Energy bounds for the spin-½ XX chain with bonds from the substitution A → ABB, B → AAA

An infinite chain has spins Sₙ of length ½ (ħ = 1). A bond of type A adds 0.25 (SˣₙSˣₙ₊₁ + SʸₙSʸₙ₊₁) to H, and one of type B adds SˣₙSˣₙ₊₁ + SʸₙSʸₙ₊₁. The letters are those of the infinite word that A → ABB, B → AAA generates. Bound the ground-state energy per site, e.

Bounds are rounded outwards (lower ones down, upper ones up). Gaps come from the printed bounds.

The word begins ABBAAAAAAABBABBABBABBABB. The letter counts transform by [[1, 3], [2, 0]], with leading eigenvalue 3, so A and B have frequencies 3/5 and 2/5. Counting longer words in the substituted ones gives theirs likewise. Share each term equally among the windows of three spins that hold it. H is the sum of the windows' operators, so e is at least the mean of their lowest levels.

bonds | frequency | operator | lowest level
AA | 2/5 | 0.125 (Sˣ₁Sˣ₂ + Sʸ₁Sʸ₂) + 0.125 (Sˣ₂Sˣ₃ + Sʸ₂Sʸ₃) | −√2/16 ≈ −0.0884
AB | 1/5 | 0.125 (Sˣ₁Sˣ₂ + Sʸ₁Sʸ₂) + 0.5 (Sˣ₂Sˣ₃ + Sʸ₂Sʸ₃) | −√17/16 ≈ −0.2577
BA | 1/5 | 0.5 (Sˣ₁Sˣ₂ + Sʸ₁Sʸ₂) + 0.125 (Sˣ₂Sˣ₃ + Sʸ₂Sʸ₃) | −√17/16 ≈ −0.2577
BB | 1/5 | 0.5 (Sˣ₁Sˣ₂ + Sʸ₁Sʸ₂) + 0.5 (Sˣ₂Sˣ₃ + Sʸ₂Sʸ₃) | −√2/4 ≈ −0.3536

So e ≥ −0.2092.

On four spins equal shares give −0.2109. Shares may depend on the word, if they still add up along the chain. These optimized and rounded ones do better:

bonds | frequency | operator | lowest level
AAA | 1/3 | 0.1 (Sˣ₁Sˣ₂ + Sʸ₁Sʸ₂) + 0.1 (Sˣ₂Sˣ₃ + Sʸ₂Sʸ₃) + 0.05 (Sˣ₃Sˣ₄ + Sʸ₃Sʸ₄) | −√13/40 ≈ −0.0901
AAB | 1/15 | 0.1 (Sˣ₁Sˣ₂ + Sʸ₁Sʸ₂) + 0.2 (Sˣ₂Sˣ₃ + Sʸ₂Sʸ₃) + 0.1 (Sˣ₃Sˣ₄ + Sʸ₃Sʸ₄) | −√2/10 ≈ −0.1414
ABB | 1/5 | 0.5 (Sˣ₂Sˣ₃ + Sʸ₂Sʸ₃) + 0.4 (Sˣ₃Sˣ₄ + Sʸ₃Sʸ₄) | −√41/20 ≈ −0.3202
BAA | 1/15 | 0.1 (Sˣ₁Sˣ₂ + Sʸ₁Sʸ₂) + 0.1 (Sˣ₂Sˣ₃ + Sʸ₂Sʸ₃) + 0.05 (Sˣ₃Sˣ₄ + Sʸ₃Sʸ₄) | −√13/40 ≈ −0.0901
BAB | 2/15 | 0.1 (Sˣ₁Sˣ₂ + Sʸ₁Sʸ₂) + 0.2 (Sˣ₂Sˣ₃ + Sʸ₂Sʸ₃) + 0.1 (Sˣ₃Sˣ₄ + Sʸ₃Sʸ₄) | −√2/10 ≈ −0.1414
BBA | 1/5 | 0.4 (Sˣ₁Sˣ₂ + Sʸ₁Sʸ₂) + 0.5 (Sˣ₂Sˣ₃ + Sʸ₂Sʸ₃) + 0.05 (Sˣ₃Sˣ₄ + Sʸ₃Sʸ₄) | −√181/40 ≈ −0.3363

So e ≥ −0.1957.

On five spins equal shares give −0.1980. These optimized and rounded ones do better:

bonds | frequency | operator | lowest level
AAAA | 4/15 | 0.04 (Sˣ₁Sˣ₂ + Sʸ₁Sʸ₂) + 0.08 (Sˣ₂Sˣ₃ + Sʸ₂Sʸ₃) + 0.1 (Sˣ₃Sˣ₄ + Sʸ₃Sʸ₄) + 0.03 (Sˣ₄Sˣ₅ + Sʸ₄Sʸ₅) | −0.0845
AAAB | 1/15 | 0.04 (Sˣ₁Sˣ₂ + Sʸ₁Sʸ₂) + 0.04 (Sˣ₂Sˣ₃ + Sʸ₂Sʸ₃) + 0.02 (Sˣ₃Sˣ₄ + Sʸ₃Sʸ₄) + 0.02 (Sˣ₄Sˣ₅ + Sʸ₄Sʸ₅) | −0.0411
AABB | 1/15 | 0.08 (Sˣ₁Sˣ₂ + Sʸ₁Sʸ₂) + 0.14 (Sˣ₂Sˣ₃ + Sʸ₂Sʸ₃) + 0.32 (Sˣ₃Sˣ₄ + Sʸ₃Sʸ₄) + 0.26 (Sˣ₄Sˣ₅ + Sʸ₄Sʸ₅) | −0.2712
ABBA | 1/5 | 0.06 (Sˣ₁Sˣ₂ + Sʸ₁Sʸ₂) + 0.4 (Sˣ₂Sˣ₃ + Sʸ₂Sʸ₃) + 0.4 (Sˣ₃Sˣ₄ + Sʸ₃Sʸ₄) + 0.05 (Sˣ₄Sˣ₅ + Sʸ₄Sʸ₅) | −0.3118
BAAA | 1/15 | 0.02 (Sˣ₁Sˣ₂ + Sʸ₁Sʸ₂) + 0.02 (Sˣ₂Sˣ₃ + Sʸ₂Sʸ₃) + 0.06 (Sˣ₃Sˣ₄ + Sʸ₃Sʸ₄) + 0.03 (Sˣ₄Sˣ₅ + Sʸ₄Sʸ₅) | −0.0454
BABB | 2/15 | 0.04 (Sˣ₁Sˣ₂ + Sʸ₁Sʸ₂) + 0.06 (Sˣ₂Sˣ₃ + Sʸ₂Sʸ₃) + 0.3 (Sˣ₃Sˣ₄ + Sʸ₃Sʸ₄) + 0.26 (Sˣ₄Sˣ₅ + Sʸ₄Sʸ₅) | −0.2277
BBAA | 1/15 | 0.26 (Sˣ₁Sˣ₂ + Sʸ₁Sʸ₂) + 0.32 (Sˣ₂Sˣ₃ + Sʸ₂Sʸ₃) + 0.14 (Sˣ₃Sˣ₄ + Sʸ₃Sʸ₄) + 0.07 (Sˣ₄Sˣ₅ + Sʸ₄Sʸ₅) | −0.2681
BBAB | 2/15 | 0.26 (Sˣ₁Sˣ₂ + Sʸ₁Sʸ₂) + 0.3 (Sˣ₂Sˣ₃ + Sʸ₂Sʸ₃) + 0.08 (Sˣ₃Sˣ₄ + Sʸ₃Sʸ₄) + 0.04 (Sˣ₄Sˣ₅ + Sʸ₄Sʸ₅) | −0.2334

So e ≥ −0.1881.

From above, cut the chain into blocks in symmetrized ground states, so that cut bonds average to zero. For example, open blocks have ground energies −0.125 for A, −0.500 for B, −0.280 for AAA, −0.637 for AAB, −0.800 for ABB and −1.008 for BAB. Optimized cuts give e ≤ −0.137 for blocks of up to 2 spins, −0.171 for 4, −0.177 for 6, −0.1776 for 8, −0.1783 for 10, −0.1797 for 12 and −0.1797 for 14. With up to six, the main blocks are BBABB (40% of the spins), AAAAA (20%) and AAABB (20%). After 6 substitutions A and B become blocks of 729 and 729 spins that tile the chain with the frequencies of A and B. On them, matrix-product states of bond dimension 16 have energies of at most −126.27 and −142.62, so the mean energy over the mean length gives e ≤ −0.1821.

In the optimized lower bounds below, each window may pass to the next any operator on their common spins, which can beat the shares printed above. A gap is the distance to −0.1821, as a fraction of |e| ≈ 0.1821.

spins | words | equal shares | gap | optimized | gap | time
3 | 4 | −0.2092 | 15% | −0.2092 | 15% | 0.1 s
4 | 6 | −0.2109 | 16% | −0.195 | 7.1% | 0.3 s
5 | 8 | −0.1980 | 8.7% | −0.1876 | 3.0% | 1 s
6 | 10 | −0.199 | 9.3% | −0.1875 | 3.0% | 2 s

Hence −0.1875 ≤ e ≤ −0.1821. The lower bound comes from the optimized windows of six spins in this table, by a separate certificate that is not printed.